Positive operators on three qubits: is AB + BA ≥ 0?

X, Y, Z are Pauli matrices, and a string is a product of them. Show that A and B are nonnegative, and decide whether AB + BA ≥ 0, as it would be for numbers.
  (a) A = 5 + 4Z₃ + Z₂Z₃; B = 9 + 4X₂ + 4Z₁X₃
  (b) A = 3 − Z₃ − Z₂Z₃; B = 5 − 3X₂ − 2Z₁X₃
  (c) A = 3 + Z₃ − 2Z₂Z₃; B = 7 + 3X₂ + 4Z₁X₃
  (d) A = 5 − 2Z₃ − 3Z₂Z₃; B = 4 − 3X₂ + Z₁X₃

Bounds are rounded outwards (lower ones down, upper ones up).

(a) A sum Σ aP of mutually anticommuting strings squares to Σ a², so it is at least −√(Σ a²). Splitting the terms into such groups,
  4Z₃ + Z₂Z₃ ≥ −5 (term by term)
and A ≥ 0. Likewise
  4X₂ + 4Z₁X₃ ≥ −8 (term by term)
and B ≥ 1. If A and B commuted, that would settle it. But AB − BA = 32iZ₁Y₃ + 8iY₂Z₃ + 8iZ₁Z₂Y₃.

Anticommuting pairs drop out of the symmetric product: AB + BA = 90 + 32X₂Z₃ + 72Z₃ + 18Z₂Z₃ + 40X₂ + 40Z₁X₃. The question is whether M = AB + BA = 90 + 2H is nonnegative, where H = 16X₂Z₃ + 36Z₃ + 9Z₂Z₃ + 20X₂ + 20Z₁X₃.

Take the state (unnormalized, with Z = 1 on ↑):
  2|↑↑↑⟩ − 7|↑↑↓⟩ − |↑↓↑⟩ + 2|↑↓↓⟩ on sites 1, 2 and 3, with ⟨X₂⟩ = ⟨Z₁X₃⟩ = −16/29, ⟨Z₃⟩ = −24/29, ⟨X₂Z₃⟩ = 12/29, ⟨Z₂Z₃⟩ = −21/29
This gives ⟨H⟩ = 16·(12/29) + 36·(−24/29) + 9·(−21/29) + 20·(−16/29) + 20·(−16/29) = −1501/29 ≤ −51.7586. Then ⟨M⟩ = 90 + 2·(−1501/29) = −392/29 ≤ −13.5172, so the inequality is false. M's least eigenvalue (uncertified) is about −14.060.

(b) Grouping the terms,
  −Z₃ − Z₂Z₃ ≥ −2 (term by term)
and A ≥ 1. Likewise
  −3X₂ − 2Z₁X₃ ≥ −5 (term by term)
and B ≥ 0. But AB − BA = 4iZ₁Y₃ + 6iY₂Z₃ + 4iZ₁Z₂Y₃.

Now AB + BA = 30 + 6X₂Z₃ − 10Z₃ − 10Z₂Z₃ − 18X₂ − 12Z₁X₃. The question is whether M = AB + BA = 30 + 2H is nonnegative, where H = 3X₂Z₃ − 5Z₃ − 5Z₂Z₃ − 9X₂ − 6Z₁X₃.

Take the state:
  2|↑↑↑⟩ + |↑↑↓⟩ + |↑↓↑⟩ + |↑↓↓⟩ on sites 1, 2 and 3, with ⟨X₂⟩ = ⟨Z₁X₃⟩ = 6/7, ⟨Z₃⟩ = ⟨Z₂Z₃⟩ = 3/7, ⟨X₂Z₃⟩ = 2/7
This gives ⟨H⟩ = 3·(2/7) − 5·(3/7) − 5·(3/7) − 9·(6/7) − 6·(6/7) = −114/7 ≤ −16.2857. Then ⟨M⟩ = 30 + 2·(−114/7) = −18/7 ≤ −2.5714, so the inequality is false. M's least eigenvalue is about −2.723.

(c) Grouping the terms,
  Z₃ − 2Z₂Z₃ ≥ −3 (term by term)
and A ≥ 0. Likewise
  3X₂ + 4Z₁X₃ ≥ −7 (term by term)
and B ≥ 0. But AB − BA = 8iZ₁Y₃ − 12iY₂Z₃ − 16iZ₁Z₂Y₃.

Now AB + BA = 42 + 6X₂Z₃ + 14Z₃ − 28Z₂Z₃ + 18X₂ + 24Z₁X₃. The question is whether M = AB + BA = 42 + 2H is nonnegative, where H = 3X₂Z₃ + 7Z₃ − 14Z₂Z₃ + 9X₂ + 12Z₁X₃.

Take the state:
  |↑↑↑⟩ − |↑↑↓⟩ − |↑↓↑⟩ + 3|↑↓↓⟩ on sites 1, 2 and 3, with ⟨X₂⟩ = ⟨Z₃⟩ = ⟨Z₁X₃⟩ = −2/3, ⟨X₂Z₃⟩ = 1/3, ⟨Z₂Z₃⟩ = 2/3
This gives ⟨H⟩ = 3·(1/3) + 7·(−2/3) − 14·(2/3) + 9·(−2/3) + 12·(−2/3) = −27. Then ⟨M⟩ = 42 + 2·(−27) = −12, so the inequality is false. M's least eigenvalue is about −12.160.

(d) Grouping the terms,
  −2Z₃ − 3Z₂Z₃ ≥ −5 (term by term)
and A ≥ 0. Likewise
  −3X₂ + Z₁X₃ ≥ −4 (term by term)
and B ≥ 0. But AB − BA = −4iZ₁Y₃ + 18iY₂Z₃ − 6iZ₁Z₂Y₃.

Now AB + BA = 40 + 12X₂Z₃ − 16Z₃ − 24Z₂Z₃ − 30X₂ + 10Z₁X₃. The question is whether M = AB + BA = 40 + 2H is nonnegative, where H = 6X₂Z₃ − 8Z₃ − 12Z₂Z₃ − 15X₂ + 5Z₁X₃.

Take the state:
  7|↑↑↑⟩ − 2|↑↑↓⟩ + 3|↑↓↑⟩ − 3|↑↓↓⟩ on sites 1, 2 and 3, with ⟨X₂⟩ = 54/71, ⟨Z₃⟩ = ⟨Z₂Z₃⟩ = 45/71, ⟨Z₁X₃⟩ = −46/71, ⟨X₂Z₃⟩ = 30/71
This gives ⟨H⟩ = 6·(30/71) − 8·(45/71) − 12·(45/71) − 15·(54/71) + 5·(−46/71) = −1760/71 ≤ −24.7887. Then ⟨M⟩ = 40 + 2·(−1760/71) = −680/71 ≤ −9.5774, so the inequality is false. M's least eigenvalue is about −9.721.